Ground state of a quantum graph with two independent loops and ten Dirichlet ends

The wires are AB, AC, AD, BE, CL, DF, DG, EK, FI, GH, HJ, IK, JL, BO, CO, EO, FO, GO, HO, IO, JO, KO, LO of length 1. On each, the Hamiltonian is −d²/dx². At an end marked O, ψ = 0. At the vertices A to L, ψ is continuous and its outgoing slopes add up to zero. Bound the lowest level λ₁.

Bounds are rounded outwards (lower ones down, upper ones up), and the tabulated energies are rounded up. Gaps come from the printed bounds.

The total length is 23, and every point has two routes to O that share no wire, so rearrangement onto an interval gives λ₁ ≥ π²/529 ≥ 0.0186.

The torsion function w solves −w″ = 1. Its vertex values, named after the vertices, obey Σ(own − neighbour's)/ℓ = Σℓ/2, summed over a vertex's wires, of lengths ℓ:

6A − 2B − 2C − 2D = 3
−2A + 6B − 2E = 3
−2A + 6C − 2L = 3
−2A + 6D − 2F − 2G = 3
−2B + 6E − 2K = 3
−2D + 6F − 2I = 3
−2D + 6G − 2H = 3
−2G + 6H − 2J = 3
−2F + 6I − 2K = 3
−2H + 6J − 2L = 3
−2E − 2I + 6K = 3
−2C − 2J + 6L = 3

So (A, B, C, D, E, F, G, H, I, J, K, L) = (120, 87, 87, 120, 75, 87, 87, 75, 75, 72, 72, 75)/44.

wire | ℓ | w, with x from the first end | maximum | ∫w | ∫w²
AB | 1 | 30/11 − x/4 − x²/2 | 30/11 at A | 2.436 | 5.980
AC | 1 | 30/11 − x/4 − x²/2 | 30/11 at A | 2.436 | 5.980
AD | 1 | 30/11 + x/2 − x²/2 | 2.8523 at x = 1/2 | 2.811 | 7.901
BE | 1 | 87/44 + 5x/22 − x²/2 | 2.003 at x = 5/22 | 1.924 | 3.710
CL | 1 | 87/44 + 5x/22 − x²/2 | 2.003 at x = 5/22 | 1.924 | 3.710
DF | 1 | 30/11 − x/4 − x²/2 | 30/11 at D | 2.436 | 5.980
DG | 1 | 30/11 − x/4 − x²/2 | 30/11 at D | 2.436 | 5.980
EK | 1 | 75/44 + 19x/44 − x²/2 | 1.798 at x = 19/44 | 1.754 | 3.078
FI | 1 | 87/44 + 5x/22 − x²/2 | 2.003 at x = 5/22 | 1.924 | 3.710
GH | 1 | 87/44 + 5x/22 − x²/2 | 2.003 at x = 5/22 | 1.924 | 3.710
HJ | 1 | 75/44 + 19x/44 − x²/2 | 1.798 at x = 19/44 | 1.754 | 3.078
IK | 1 | 75/44 + 19x/44 − x²/2 | 1.798 at x = 19/44 | 1.754 | 3.078
JL | 1 | 18/11 + 25x/44 − x²/2 | 1.798 at x = 25/44 | 1.754 | 3.078
BO | 1 | 87/44 − 65x/44 − x²/2 | 87/44 at B | 1.072 | 1.476
CO | 1 | 87/44 − 65x/44 − x²/2 | 87/44 at C | 1.072 | 1.476
EO | 1 | 75/44 − 53x/44 − x²/2 | 75/44 at E | 0.936 | 1.119
FO | 1 | 87/44 − 65x/44 − x²/2 | 87/44 at F | 1.072 | 1.476
GO | 1 | 87/44 − 65x/44 − x²/2 | 87/44 at G | 1.072 | 1.476
HO | 1 | 75/44 − 53x/44 − x²/2 | 75/44 at H | 0.936 | 1.119
IO | 1 | 75/44 − 53x/44 − x²/2 | 75/44 at I | 0.936 | 1.119
JO | 1 | 18/11 − 25x/22 − x²/2 | 18/11 at J | 0.902 | 1.037
KO | 1 | 18/11 − 25x/22 − x²/2 | 18/11 at K | 0.902 | 1.037
LO | 1 | 75/44 − 53x/44 − x²/2 | 75/44 at L | 0.936 | 1.119

For a positive function, the least value of −w″/w is a lower bound (Barta), so λ₁ ≥ 1/max w ≥ 0.3505. As a trial state, w gives λ₁ ≤ ∫w/∫w² ≈ 37.10/71.43, at most 0.5194.

Grounding one more vertex (ψ = 0 there) gives a lowest level of at most λ₂. The new torsion function peaks at 1.613 for A, 2.297 for B, 2.297 for C, 1.613 for D, 2.605 for E, 2.297 for F, 2.297 for G, 2.605 for H, 2.605 for I, 2.687 for J, 2.687 for K and 2.605 for L. With A grounded it has B = 597/644, C = 597/644, D = 240/161, E = 825/644, F = 957/644, G = 957/644, H = 135/92, I = 135/92, J = 228/161, K = 228/161, L = 825/644 and peaks on DF and on DG, so Barta gives λ₂ ≥ 0.619.

With more digits, the energy of w is 37.098/71.429 ≈ 0.51937, and its variance is 23/71.429 − 0.51937² ≈ 0.05225. Temple's bound is 0.51937 − 0.05225/(0.619 − 0.51937), which leaves nothing. Each further step solves −v″ = w and replaces w by v. The table gives its energy and variance, and Temple's bound both with λ₂ ≥ 0.619 and with λ₂ ≥ 0.912, which an exact count of levels proves.

step | upper | variance | lower, with 0.619 | with 0.912 | smaller gap/upper | time so far
1 | 0.5194 | 0.05225 | no bound | 0.3863 | 26% | <1 ms
2 | 0.504092 | 0.001874 | 0.4877 | 0.4994 | 0.93% | 3 ms
3 | 0.502072 | 0.00029 | 0.49959 | 0.50136 | 0.14% | 6 ms
4 | 0.50175 | 4.7×10⁻⁵ | 0.50134 | 0.50163 | 0.024% | 9 ms